Classical spins with pseudo-dipolar terms on the diamond lattice, with J₁, P₁ and J₂

The infinite diamond lattice has sites (0,0,0), (1,1,1), repeated with periods (2,2,0), (2,0,2) and (0,2,2), with metric R² = x² + y² + z². Each site has a classical unit vector S in three dimensions, and each pair of class 1 has the energy J₁ S·S′ + P₁(n·S)(n·S′) and each pair of class 2 has the energy J₂ S·S′. For the separation (x, y, z) from S to S′, n is the shortest integer vector along it.

class | R² | example | pairs per site
1 | 3 | (0,0,0) to (1,1,1) | 2
2 | 8 | (0,0,0) to (2,2,0) | 6

Bound the ground-state energy per site, E₀, for (J₁, P₁, J₂) = (6, −1, 2), (−4, −3, 3), (5, 3, −3) and (−5, 1, 3).

Lower bounds given as decimals are rounded down. Gaps come from the printed bounds.

The Luttinger–Tisza method relaxes |S| = 1 on every site to ⟨|S|²⟩ = 1 on average. The energy is then a quadratic form in Fourier modes, so E₀ ≥ min λ(k), where λ is the lowest eigenvalue of Λ = ½ Σ M e^(ik·r), summed over the separations r from one sublattice to another, with M the matrix of a bond S·MS′. Here k·r = ux + vy + wz, and the sublattices are those of (0,0,0) and (1,1,1). The nonzero upper entries are
Λ(1x,1x) = Λ(1y,1y) = Λ(1z,1z) = Λ(2x,2x) = Λ(2y,2y) = Λ(2z,2z) = 2J₂(cos 2u cos 2v + cos 2u cos 2w + cos 2v cos 2w)
Λ(1x,2x) = Λ(1y,2y) = Λ(1z,2z) = 2J₁(cos u cos v cos w − i sin u sin v sin w) + 2P₁(cos u cos v cos w − i sin u sin v sin w)
Λ(1x,2y) = Λ(1y,2x) = 2P₁(i cos u cos v sin w − sin u sin v cos w)
Λ(1x,2z) = Λ(1z,2x) = 2P₁(i cos u sin v cos w − sin u cos v sin w)
Λ(1y,2z) = Λ(1z,2y) = −2P₁(cos u sin v sin w − i sin u cos v cos w)

Symmetric points of the zone, with some exact eigenvalues, are:
k₁ = (0°, 0°, 0°): 6J₂ − 2J₁ − 2P₁ (×3), 2J₁ + 2P₁ + 6J₂ (×3)
k₂ = (90°, 0°, 0°): −2P₁ − 2J₂ (×2), −2J₂ (×2), 2P₁ − 2J₂ (×2)
k₃ = (90°, 45°, 0°): −2P₁ − 2J₂ (×2), −2J₂ (×2), 2P₁ − 2J₂ (×2)
k₄ = (45°, 45°, 45°): −J₁ − 2P₁ (×2), J₁ − P₁, P₁ − J₁, J₁ + 2P₁ (×2)

For (6, −1, 2), the largest singular value of M is 6 in class 1 and 2 in class 2, so term by term E₀ ≥ −2·6 − 6·2 = −24.
In floating point, λ = 2, −6, −6, −7 at the symmetric points. The least found is −7.4055, at k = (72.8°, 30.7°, 30.7°). A grid of N steps along each reciprocal period misses at most B(2π/N)²/8, where B sums bounds on Λ's second derivatives in those phases. With B = 207/8, the grids N = 8, 64, 8192 (refined only where needed, in interval arithmetic) have the least λ = −7.3941, −7.4049, −7.4055, and so prove E₀ ≥ −9.4, −7.437, −7.4056, in 30 s. The eigenvector there is elliptical, with axis ratio 0.088 on the first sublattice.
Collinear spins with periods (2,0,2), (0,2,2), (2,2,−4), pointing along [−1,−1,1] at (0,0,0), (5,1,1); [1,1,−1] at (1,1,1), (4,0,0), have energies per site, coupling by coupling, of (−6, −1, 0) and E = −7. So −7.4056 ≤ E₀ ≤ −7. Relative to the size of the upper bound, the gaps were 243% (terms) and 5.8% (Luttinger–Tisza).

For (−4, −3, 3), the largest singular value of M is 13 in class 1 and 3 in class 2, so term by term E₀ ≥ −2·13 − 6·3 = −44.
Here λ = 4, −12, −12, −10 at the symmetric points. The least found is −38/3, at k = (65.9°, 65.9°, 0°). With B = 333/8, the grids N = 8, 64, 8192 have the least λ = −12.6569, −12.6642, −12.66667, and so prove E₀ ≥ −15.9, −12.715, −12.6667, in 9 s. The eigenvector there is linearly polarized.
Coplanar spins with periods (2,0,2), (2,0,−2), (0,4,0), pointing along [0,0,−1] at (0,0,0); [−1,0,0] at (1,1,1); [0,0,1] at (2,2,0); [1,0,0] at (3,3,1), have energies (0, −6, −6) and E = −12. So −12.6667 ≤ E₀ ≤ −12. The gaps were 267% (terms) and 5.6% (Luttinger–Tisza).

For (5, 3, −3), the largest singular value of M is 14 in class 1 and 3 in class 2, so term by term E₀ ≥ −2·14 − 6·3 = −46.
Here λ = −34, 0, 0, −11 at the symmetric points. The least found is −34, at k₁. With B = 171/4, the grids N = 8, 64, 8192 each have the least λ = −34, and so prove E₀ ≥ −37.3, −34.052, −34.0001, in 0.2 s.
Collinear spins with periods (2,2,0), (2,0,2), (0,2,2), pointing along [0,−1,0] at (0,0,0); [0,1,0] at (1,1,1), have energies (−10, −6, −18) and E = −34. So −34.0001 ≤ E₀ ≤ −34. The gaps were 35% (terms) and 0.00029% (Luttinger–Tisza, all from the grid and rounding).

For (−5, 1, 3), the largest singular value of M is 5 in class 1 and 3 in class 2, so term by term E₀ ≥ −2·5 − 6·3 = −28.
Here λ = 10, −8, −8, −6 at the symmetric points. The least found is −8.5997, at k = (90°, 21.8°, 21.8°). With B = 135/4, the grids N = 8, 64, 8192 have the least λ = −8.5974, −8.5974, −8.59968, and so prove E₀ ≥ −11.2, −8.639, −8.5997, in 10 s. The eigenvector there is elliptical, with axis ratio 0.23 on the first sublattice.
Coplanar spins with periods (2,0,2), (2,0,−2), (0,4,0), pointing along [1,0,0] at (0,0,0); [0,0,−1] at (1,1,1); [−1,0,0] at (2,2,0); [0,0,1] at (3,3,1), have energies (0, −2, −6) and E = −8. So −8.5997 ≤ E₀ ≤ −8. The gaps were 250% (terms) and 7.5% (Luttinger–Tisza).